Anticommuting sets for an Ising model with Dzyaloshinskii–Moriya terms on an infinite stub chain

Each site has a spin ½ with Pauli matrices X, Y, Z, and a string is a product of these. H is the sum of h over all shifts of the site numbers by multiples of 3. Enclose the ground-state energy per cell, e₀, for
  (a) h = 4Z₁Z₂ + Z₁Z₃ + 4Z₃Z₄ + X₁Z₂ − Z₁X₂ + X₁Z₃ − Z₁X₃ + 2X₃Z₄ − 2Z₃X₄
  (b) h = −2Z₁Z₂ − 2Z₁Z₃ − Z₃Z₄ + 2X₁Z₂ − 2Z₁X₂ + X₁Z₃ − Z₁X₃ + X₃Z₄ − Z₃X₄
  (c) h = 3Z₁Z₂ + Z₁Z₃ + 3Z₃Z₄ + X₁Z₂ − Z₁X₂ + 2X₁Z₃ − 2Z₁X₃ + X₃Z₄ − Z₃X₄

Bounds are rounded outwards (lower ones down, upper ones up). Percentages come from the rounded numbers as printed.

(a) Giving each term its own lowest eigenvalue, e₀ ≥ −17. After averaging the state over shifts, a string and its shifts have the same mean. These terms anticommute:
  Z₁Z₂ with X₁Z₂, Z₁X₂, X₁Z₃
  Z₁Z₃ with X₁Z₂, X₁Z₃, Z₁X₃, X₃Z₄
  Z₃Z₄ with Z₁X₃, X₃Z₄, Z₃X₄, X₄Z₅, X₄Z₆
  X₁Z₂ with Z₁X₃
  Z₁X₂ with X₁Z₃
  X₁Z₃ with X₃Z₄
  Z₁X₃ with Z₃X₄
  X₃Z₄ with X₄Z₅, X₄Z₆
  Z₃X₄ with Z₄Z₅, Z₄Z₆, Z₄X₅, Z₄X₆
A sum Σ aP of mutually anticommuting strings squares to Σ a², so it is at least −√(Σ a²). Splitting the terms into such groups,
  X₁Z₂ − Z₁X₃ + Z₁Z₃ ≥ −√(1 + 1 + 1) = −√3
  −2Z₃X₄ − Z₄X₅ + 4Z₄Z₅ ≥ −√(4 + 1 + 16) = −√21
  2X₃Z₄ + 4Z₃Z₄ + X₄Z₆ ≥ −√(4 + 16 + 1) = −√21
and e₀ ≥ −√3 − 2√21 ≥ −10.8973.

Putting a = ⟨P⟩ gives Σ⟨P⟩² ≤ 1 on any such set. These inequalities can be added with weights, even where the sets overlap. The weighted sets
  2 × {Z₁Z₂, Z₁X₂, X₁Z₃}
  2 × {Z₁Z₃, X₁Z₃, X₃Z₄}
  3 × {Z₃Z₄, Z₁X₃, Z₃X₄}
  4 × {Z₃Z₄, X₃Z₄, X₄Z₅}
  4 × {Z₃X₄, Z₄Z₅, Z₄X₅}
add up to 6⟨Z₁Z₂⟩² + 2⟨Z₁Z₃⟩² + 7⟨Z₃Z₄⟩² + 4⟨X₁Z₂⟩² + 6⟨Z₁X₂⟩² + 4⟨X₁Z₃⟩² + 3⟨Z₁X₃⟩² + 6⟨X₃Z₄⟩² + 7⟨Z₃X₄⟩² ≤ 15. By Cauchy–Schwarz, with each squared coupling divided by its coefficient in that sum,
  ⟨h⟩² ≤ 15·(16/6 + 1/2 + 16/7 + 1/4 + 1/6 + 1/4 + 1/3 + 4/6 + 4/7) = 1615/14,
so e₀ ≥ −10.7405.

For an upper bound, take the state (unnormalized, with Z = 1 on ↑), repeated every three sites:
  |↑↑↓⟩ − |↓↑↑⟩ − 7|↓↑↓⟩ on sites 3, 4 and 5, with ⟨X₃⟩ = ⟨X₃Z₄⟩ = −14/51, ⟨Z₃⟩ = ⟨Z₃Z₄⟩ = ⟨Z₄Z₅⟩ = −49/51, ⟨X₄⟩ = ⟨Z₃X₄⟩ = ⟨X₄Z₅⟩ = 0, ⟨Z₄⟩ = 1, ⟨Z₄X₅⟩ = 14/51
A term's mean is the product of its parts' means in the blocks. This gives ⟨h⟩ = 4·(−49/51) − 49/51 + 4·(−49/51) − 14/51 + 14/51 + 2·(−14/51) = −469/51 ≤ −9.1960.

Hence −10.7405 ≤ e₀ ≤ −9.1960, a gap of 17% of the trial energy's depth below the spectrum's mean (at 0). A ring of 12 sites gives −9.252 (uncertified).

(b) Term by term, e₀ ≥ −13. Grouping the terms,
  2X₁Z₂ − Z₁X₃ − 2Z₁Z₃ ≥ −√(4 + 1 + 4) = −3
  −Z₃X₄ − 2Z₄X₅ − 2Z₄Z₅ ≥ −√(1 + 4 + 4) = −3
  X₃Z₄ − Z₃Z₄ + X₄Z₆ ≥ −√(1 + 1 + 1) = −√3
and e₀ ≥ −6 − √3 ≥ −7.7321.

The weighted sets
  3 × {Z₁Z₂, Z₁X₂, X₁Z₃}
  5 × {Z₁Z₃, X₁Z₂, Z₁X₃}
  1 × {Z₁Z₃, X₁Z₃, X₃Z₄}
  3 × {Z₃Z₄, X₃Z₄, X₄Z₅}
  4 × {Z₃X₄, Z₄Z₅, Z₄X₅}
add up to 7⟨Z₁Z₂⟩² + 6⟨Z₁Z₃⟩² + 3⟨Z₃Z₄⟩² + 8⟨X₁Z₂⟩² + 7⟨Z₁X₂⟩² + 4⟨X₁Z₃⟩² + 5⟨Z₁X₃⟩² + 4⟨X₃Z₄⟩² + 4⟨Z₃X₄⟩² ≤ 16. By Cauchy–Schwarz,
  ⟨h⟩² ≤ 16·(4/7 + 4/6 + 1/3 + 4/8 + 4/7 + 1/4 + 1/5 + 1/4 + 1/4) = 2012/35,
so e₀ ≥ −7.5820.

For an upper bound, take the state, repeated every three sites:
  |↓↑↑⟩ + |↓↑↓⟩ − 2|↓↓↑⟩ + 5|↓↓↓⟩ on sites 3, 4 and 5, with ⟨X₃⟩ = ⟨X₃Z₄⟩ = 0, ⟨Z₃⟩ = −1, ⟨X₄⟩ = 6/31, ⟨Z₄⟩ = −27/31, ⟨Z₃X₄⟩ = −6/31, ⟨Z₃Z₄⟩ = 27/31, ⟨X₄Z₅⟩ = −14/31, ⟨Z₄X₅⟩ = 22/31, ⟨Z₄Z₅⟩ = 21/31
This gives ⟨h⟩ = −2·(21/31) − 2·(−27/31)·(−1) − 27/31 + 2·(−14/31) − 2·(22/31) + (6/31)·(−1) + 6/31 = −195/31 ≤ −6.2903.

Hence −7.5820 ≤ e₀ ≤ −6.2903, a gap of 21% of the trial energy's depth below the spectrum's mean (at 0). A ring of 12 sites gives −6.585.

(c) Term by term, e₀ ≥ −15. Grouping the terms,
  −Z₁X₂ + 3Z₁Z₂ + 2X₁Z₃ ≥ −√(1 + 9 + 4) = −√14
  −Z₃X₄ − 2Z₄X₆ + Z₄Z₆ ≥ −√(1 + 4 + 1) = −√6
  X₃Z₄ + 3Z₃Z₄ + X₄Z₅ ≥ −√(1 + 9 + 1) = −√11
and e₀ ≥ −√6 − √11 − √14 ≥ −9.5078.

The weighted sets
  8 × {Z₁Z₂, Z₁X₂, X₁Z₃}
  3 × {Z₁Z₃, X₁Z₂, Z₁X₃}
  5 × {Z₃Z₄, Z₁X₃, Z₃X₄}
  2 × {Z₃Z₄, X₃Z₄, X₄Z₅}
  2 × {Z₃Z₄, X₃Z₄, X₄Z₆}
add up to 8⟨Z₁Z₂⟩² + 3⟨Z₁Z₃⟩² + 9⟨Z₃Z₄⟩² + 5⟨X₁Z₂⟩² + 8⟨Z₁X₂⟩² + 10⟨X₁Z₃⟩² + 8⟨Z₁X₃⟩² + 4⟨X₃Z₄⟩² + 5⟨Z₃X₄⟩² ≤ 20. By Cauchy–Schwarz,
  ⟨h⟩² ≤ 20·(9/8 + 1/3 + 9/9 + 1/5 + 1/8 + 4/10 + 4/8 + 1/4 + 1/5) = 248/3,
so e₀ ≥ −9.0922.

For an upper bound, take the state, repeated every three sites:
  |↑↑↓⟩ + |↑↓↑⟩ + 7|↑↓↓⟩ + |↓↓↓⟩ on sites 1, 2 and 3, with ⟨X₁⟩ = ⟨X₃⟩ = ⟨Z₁X₂⟩ = ⟨Z₁X₃⟩ = 7/26, ⟨Z₁⟩ = 25/26, ⟨Z₃⟩ = −25/26, ⟨X₁Z₂⟩ = ⟨X₁Z₃⟩ = −7/26, ⟨Z₁Z₂⟩ = ⟨Z₁Z₃⟩ = −12/13
This gives ⟨h⟩ = 3·(−12/13) − 12/13 + 3·(−25/26)·(25/26) − 7/26 − 7/26 + 2·(−7/26) − 2·(7/26) + (7/26)·(25/26) − (−25/26)·(7/26) = −5113/676 ≤ −7.5636.

Hence −9.0922 ≤ e₀ ≤ −7.5636, a gap of 20% of the trial energy's depth below the spectrum's mean (at 0). A ring of 12 sites gives −7.689.